A wire network of eight cells at flux 1/8 per square

· · 1 · ·
2 2 1 3 4
5 6 7 8 ·

Equal digits mark the unit squares of one cell, and thin wires follow the cells' outlines. With f = 1/8 flux quanta per square, bound the lowest eigenvalue λ of (−i d/ds − a)², where a is the vector potential along a wire and junctions are Kirchhoff. In a superconductor, λ sets the Little–Parks shift of Tc.

Bounds are rounded outwards (lower ones down, upper ones up). Percentages come from the printed bounds.

From the picture's lower left corner, the junctions are at A(2, 2), B(3, 2), C(4, 2), D(0, 1), E(1, 1), F(2, 1), G(3, 1), H(4, 1), I(1, 0), J(2, 0), K(3, 0). A ring of length P whose flux is δ from an integer costs at least (2πδ/P)². Share out each wire's kinetic energy among rings:

cells enclosed | wires | P | flux | level | share | share×level ≥
4 | CH CH′ | 4 | 1/8 | π²/256 | 1/2 | 0.0192
5 | DE DI EI | 4 | 1/8 | π²/256 | 1/4 | 0.0096
8 | GH GK HK | 4 | 1/8 | π²/256 | 1/4 | 0.0096
2, 6 | AD AF DE EI FJ IJ | 8 | 3/8 | 9π²/1024 | 1/4 | 0.0216
1, 2, 5 | AB AD BG DI EF EI FG | 12 | 5/8 | π²/256 | 1/4 | 0.0096
1, 2, 7 | AB AD BG DE EF FJ GK JK | 12 | 5/8 | π²/256 | 1/4 | 0.0096
1, 3, 4 | AB AF BC CH′ FG GH | 10 | 1/2 | π²/100 | 1/4 | 0.0246
1, 3, 7 | AB AF BC CH FJ GH GK JK | 10 | 1/2 | π²/100 | 1/4 | 0.0246
2, 5, 6 | AD AF DI FJ IJ | 8 | 1/2 | π²/64 | 1/4 | 0.0385
3, 4, 8 | BC BG CH′ GK HK | 8 | 3/8 | 9π²/1024 | 1/4 | 0.0216
3, 6, 7, 8 | BC BG CH EF EI FG HK IJ JK | 10 | 1/2 | π²/100 | 1/4 | 0.0246
5, 6, 7, 8 | DE DI EF FG GH HK IJ JK | 10 | 1/2 | π²/100 | 1/4 | 0.0246

No wire's shares may exceed 1 in all, and each wire collects share×level from every ring through it. The phase θ is for later.

wire | cells beside it | ℓ | θ = 2πf∫x dy | share used | cost per probability
AB | 1 | 3 | −π/4 | 1 | 0.0096 + 0.0096 + 0.0246 + 0.0246 = 0.0684
AD | 2 | 3 | 0 | 1 | 0.0216 + 0.0096 + 0.0096 + 0.0385 = 0.0793
AF | 1, 2 | 1 | −π/2 | 1 | 0.0216 + 0.0246 + 0.0246 + 0.0385 = 0.1093
BC | 3 | 1 | 0 | 1 | 0.0246 + 0.0246 + 0.0216 + 0.0246 = 0.0954
BG | 1, 3 | 1 | −3π/4 | 1 | 0.0096 + 0.0096 + 0.0216 + 0.0246 = 0.0654
CH | 3, 4 | 1 | −π | 1 | 0.0192 + 0.0246 + 0.0246 = 0.0684
CH′ | 4 | 3 | −5π/4 | 1 | 0.0192 + 0.0246 + 0.0216 = 0.0654
DE | 2, 5 | 1 | 0 | 1 | 0.0096 + 0.0216 + 0.0096 + 0.0246 = 0.0654
DI | 5 | 2 | 0 | 1 | 0.0096 + 0.0096 + 0.0385 + 0.0246 = 0.0823
EF | 2, 6 | 1 | 0 | 1 | 0.0096 + 0.0096 + 0.0246 + 0.0246 = 0.0684
EI | 5, 6 | 1 | −π/4 | 1 | 0.0096 + 0.0216 + 0.0096 + 0.0246 = 0.0654
FG | 1, 7 | 1 | 0 | 1 | 0.0096 + 0.0246 + 0.0246 + 0.0246 = 0.0834
FJ | 6, 7 | 1 | −π/2 | 1 | 0.0216 + 0.0096 + 0.0246 + 0.0385 = 0.0943
GH | 3, 8 | 1 | 0 | 1 | 0.0096 + 0.0246 + 0.0246 + 0.0246 = 0.0834
GK | 7, 8 | 1 | −3π/4 | 1 | 0.0096 + 0.0096 + 0.0246 + 0.0216 = 0.0654
HK | 8 | 2 | −π | 1 | 0.0096 + 0.0216 + 0.0246 + 0.0246 = 0.0804
IJ | 6 | 1 | 0 | 1 | 0.0216 + 0.0385 + 0.0246 + 0.0246 = 0.1093
JK | 7 | 1 | 0 | 1 | 0.0096 + 0.0246 + 0.0246 + 0.0246 = 0.0834

The cheapest wire bounds the whole, so λ ≥ 0.0654, set by BG, CH′, DE, EI and GK. From above, London's trial state has constant modulus. If its phase winds (0, 0, 0, 0, 0, 0, 0, 0) times around the cells, its loop currents 2πj obey Kirchhoff's equations, with lengths as resistances and winding − flux as the source:

6j₁ − j₂ − j₃ − j₇ = −1/4
−j₁ + 6j₂ − j₅ − j₆ = −1/4
−j₁ + 4j₃ − j₄ − j₈ = −1/8
−j₃ + 4j₄ = −1/8
−j₂ + 4j₅ − j₆ = −1/8
−j₂ − j₅ + 4j₆ − j₇ = −1/8
−j₁ − j₆ + 4j₇ − j₈ = −1/8
−j₃ − j₇ + 4j₈ = −1/8

Thus j ≈ (−0.085862, −0.084578, −0.084936, −0.052484, −0.076236, −0.095368, −0.095657, −0.076398), and Σj×(right side) ≈ 0.10274. Times 4π², over the total length 26, this gives λ ≤ 0.1561. The windings (1, 0, 0, 0, 0, 0, 0, 0) give the next-lowest value, 0.1899.

Solving on each wire gives an exact count. The levels below k² number Σ⌊kℓ/π⌋ plus the negative pivots of the Hermitian matrix with diagonal Σ cot kℓ and off-diagonals −Σexp(iθ)/sin kℓ.

Here every kℓ is below π, so only the pivots count.

k | pivots, A to K | count
0.3643 | 3.66, 5.42, 4.31, 3.88, 5.84, 6.50, 7.31, 1.97, 2.99, 3.26, 0.00042 | 0
0.3644 | 3.66, 5.41, 4.31, 3.88, 5.84, 6.50, 7.31, 1.97, 2.98, 3.26, −0.0036 | 1

The count gives 0.132714 ≤ λ ≤ 0.132788. The rings reach 49% of that upper bound, and London's exceeds it by 18%.

The three methods at this and other fields:

flux f | rings' bound, best shares | λ | London's bound | windings
1/20 | 0.0138 | 0.0246 to 0.0247 | 0.0250 | (0, 0, 0, 0, 0, 0, 0, 0)
1/10 | 0.0480 | 0.0929 to 0.0930 | 0.0999 | (0, 0, 0, 0, 0, 0, 0, 0)
1/8 | 0.0684 | 0.132714 to 0.132788 | 0.157 | (0, 0, 0, 0, 0, 0, 0, 0)
1/5 | 0.0950 | 0.230 to 0.231 | 0.277 | (1, 0, 0, 0, 0, 0, 0, 0)
3/10 | 0.105 | 0.237 to 0.238 | 0.373 | (1, 1, 0, 0, 0, 0, 0, 0)
2/5 | 0.0631 | 0.223 to 0.224 | 0.439 | (1, 1, 1, 0, 0, 1, 0, 0)
1/2 | 0.111 | 0.201 to 0.202 | 0.415 | (1, 1, 0, 1, 0, 1, 0, 1)